Exactly solvable pieces for the spin-3/2 Heisenberg model on the diamond lattice

Spins 3/2 sit on the infinite diamond lattice. Its 3D cell has two sites (A1, A2), and A2(1,0,0) is A2 shifted by (1,0,0) cells. Each cell's four bonds are equivalent, with J = 1: A1–A2, A1–A2(1,0,0), A1–A2(0,1,0), A1–A2(0,0,−1).
H = Σ J Sᵢ·Sⱼ counts each bond once, with ħ = 1. Bound the ground-state energy per site, e.

Decimal bounds are rounded outwards (lower ones down, upper ones up). Gaps and percentages come from the printed numbers.

Let c be the mean of ⟨S·S⟩ over the bonds. There are 2 bonds per site, so e = 2c. An operator inequality on a small piece, averaged over its symmetry copies, constrains c in any state. Minimizing e under such constraints gives a lower bound. A piece's sites are numbered as listed, and a sum of spins shares its letter with its quantum number.

Single bonds allow −15/4 ≤ c ≤ 9/4, so e ≥ −15/2, with the optimum c = −15/4.

Stars.
(a) On the four-arm star {A1, A2, A2(1,0,0), A2(0,1,0), A2(0,0,−1)}, K = S₂+S₃+S₄+S₅ and T = S₁+K give S₁·K = (1/2)T(T+1) − (1/2)K(K+1) − 15/8, with minimum −21/2 at (K, T) = (6, 9/2) (next −9 at (5, 7/2), then −15/2 at (4, 5/2)). Its four bonds give 4c ≥ −21/2, which the last optimum's −15 violates.
By (a), e = (1/2)(4c) ≥ −21/4, now at c = −21/8.

Trial states give upper bounds.
Put A2 down and A1 up in every cell. Then 4 of 4 bonds are antiparallel, so c = −9/4 and e ≤ −9/2 = −4.5.
On each antiparallel bond, with i up and j down, now apply exp(−2iθ SˣᵢSʸⱼ), and write s = sin θ, u = cos θ. These gates commute, and a partner of spin S shortens a site's mean spin by u^(2S). Summing 2S over a site's partners gives m = 12. With g = uᵐ⁻¹, a gated bond's ⟨S·S⟩ is multiplied by gᵢgⱼ + s(gᵢ + gⱼ):
  c = −(9/4)u²² − (9/2)su¹¹
At s = 0.09, c ≈ −2.4447 and e ≤ −4.8894.

Each row keeps the pieces above it, except in the last column. Gaps run from the exact fractions above to the −4.8894 of the gated state, relative to its magnitude.
pieces added | inequalities kept for these pieces (the strongest for each left side) | e ≥ | gap | e ≥ from these and single bonds
single bonds | 2 | −7.5000 | 53% | −7.5000
stars | 1 | −5.2500 | 7.4% | −5.2500

So −5.2500 ≤ e ≤ −4.8894.